A donor in a prolate valley

The masses along x, y and z are 1, 1 and 5. In effective atomic units H = ½p_x² + ½p_y² + 0.1p_z² − 1/r. Enclose E, the third level with L_z = m = 2 and odd parity under z → −z, in the 3D continuum.

Bounds are rounded outwards (lower ones down, upper ones up). Gaps and percentages come from the printed numbers.

Lowering every inverse mass to 0.2 leaves a Coulomb level with n = 6, so E ≥ −1/(2·0.2·6²) ≥ −0.06945.

To prove E ≥ ε, show that H − ε has at most two negative eigenvalues. For a share t of the kinetic energy, write H − ε = [t(p² + λ²)/2 − 1/r] + W. The bracket is diagonal in the Sturmians, which are Coulomb functions with the common exponent λ and ⟨1/r⟩ = 1. Its entries are tλn − 1, with n = radial nodes + ℓ + 1, so only the first few are negative. W is a sum of squares ‖Xψ‖². Projecting each Xψ on a few Sturmians can only lower it, and leaves a finite matrix (Bazley–Fox).

Take t = 0.2, λ = 0.57 and ε = −0.0325, so that W = 0.4(p_x² + p_y²) + 0.00001. Drop the last term, which is positive. Let c₁ to c₉ be ψ's coefficients on (nℓ) = 4f, 5f, 6f, 6h, 7f, 7h, 8f, 8h, 8k. The bracket is nonnegative on all others, and on these it gives
  −0.544c₁² − 0.43c₂² − 0.316c₃² − 0.316c₄² − 0.202c₅² − 0.202c₆² − 0.088c₇² − 0.088c₈² − 0.088c₉².
Projected on n ≤ 7, the term in p_x² + p_y² adds
  0.6064(c₁ + 0.3453c₂ − (3/128)c₃ + (21√5/128)c₄ − 0.04992c₅ + 0.1236c₆ − 0.02365c₇ + 0.04500c₈)²
  + 0.6680(c₂ + (22√2/75)c₃ − 0.01687c₄ − 0.1446c₅ + 0.3578c₆ − 0.06851c₇ + 0.1303c₈)²
  + 0.6688(c₃ − (√5/55)c₄ + (√30/20)c₅ − (√15/220)c₆ − (√330/110)c₇ + 0.3142c₈)²
  + 0.6574(c₄ + (7√3/111)c₆ − 0.07038c₈ + 0.5095c₉)²
  + 0.4180(c₅ − (√2/22)c₆ + (2√11/11)c₇ − (√13/22)c₈)²
  + 0.2823(c₆ + (√26/13)c₈ − 0.1296c₉)²
  + 0.2280(c₇)²
  + 0.2280(c₈)²
  + 0.2280(c₉)².
The sum has the diagonal 0.0624, 0.310, 0.468, 0.424, 0.282, 0.185, 0.314, 0.277, 0.315. Eliminating c₉ down to c₁ gives the pivots 0.315, 0.272, 0.289, 0.111, 0.073, −0.041, −0.013, 20.1, 0.058. With only two negative pivots, E ≥ −0.0325.

Now every square is projected on n ≤ N + 1 and ℓ ≤ max ℓ + 1. The upper bound is Rayleigh–Ritz's on n ≤ N, with its own λ, and both are checked in interval arithmetic.
N | max ℓ | functions | λ | t | lower | upper | gap/binding | seconds, given λ
6 | 5 | 4 | 0.6 | 0.19 | −0.0343 | −0.0198 | 0.59 | 0.04
8 | 7 | 9 | 0.5 | 0.19 | −0.0281 | −0.0231 | 0.20 | 0.04
10 | 9 | 16 | 0.5 | 0.19 | −0.02550 | −0.02408 | 0.058 | 0.04
13 | 12 | 30 | 0.5 | 0.19 | −0.024613 | −0.024527 | 0.0035 | 0.05
17 | 13 | 54 | 0.5 | 0.19 | −0.0245831 | −0.0245745 | 3.5e-4 | 0.05
23 | 15 | 98 | 0.5 | 0.19 | −0.02458008 | −0.02457880 | 5.2e-5 | 0.07
31 | 18 | 168 | 0.5 | 0.19 | −0.024579674 | −0.02457947 | 8.3e-6 | 0.1
43 | 22 | 310 | 0.5 | 0.19 | −0.0245796077 | −0.0245796030 | 1.9e-7 | 0.3
λ and t are only roughly tuned in each row, so a row can do worse than an earlier bound. The binding energy obeys 0.0245796030 ≤ −E ≤ 0.0245796077, and relative gaps use its lower end. The earlier lower bounds fall short of the best upper one by 183% (heaviest mass) and 32% (the worked projection).

At N = 23 and ε = −0.02458008, W = 0.405(p_x² + p_y²) + 0.005p_z² + 0.00083008. Without the term in p_x² + p_y², the bound is −0.072; without p_z², the bound is −0.02498.

Keeping only the lowest angular momenta, at N = 23 and the same λ, with t searched afresh:
max ℓ | its weight in ψ at N = 43 (uncertified) | lower | upper
3 | 0.2955 | none found | −0.0189
5 | 0.4802 | none found | −0.0221
7 | 0.1835 | −0.02533 | −0.02386
9 | 0.0350 | −0.02470 | −0.02442
11 | 0.0051 | −0.024598 | −0.024551

The best Ritz function's moments (uncertified) are ⟨1/r⟩ ≈ 0.0492, ⟨x² + y²⟩ ≈ 440, ⟨z²⟩ ≈ 220, ⟨p_x² + p_y²⟩ ≈ 0.0340 and ⟨p_z²⟩ ≈ 0.0757.

Other levels, bounded the same way:
sector | level | lower | upper | level − E ≥ | ≤
m = 0, even in z | 1 | −0.791140 | −0.791084 | −0.766561 | −0.766504
m = 0, odd in z | 1 | −0.293309 | −0.293294 | −0.268730 | −0.268714
m = 1, even in z | 1 | −0.161259 | −0.161257 | −0.136680 | −0.136677
m = 2, odd in z | 1 | −0.047846 | −0.047844 | −0.023267 | −0.023264

Varying the mass along z:
mass along z | binding at least | at most
1.5 | 0.016448 | 0.016450
3.5 | 0.022027 | 0.022029
5 | 0.024579 | 0.024580
7 | 0.027277 | 0.027278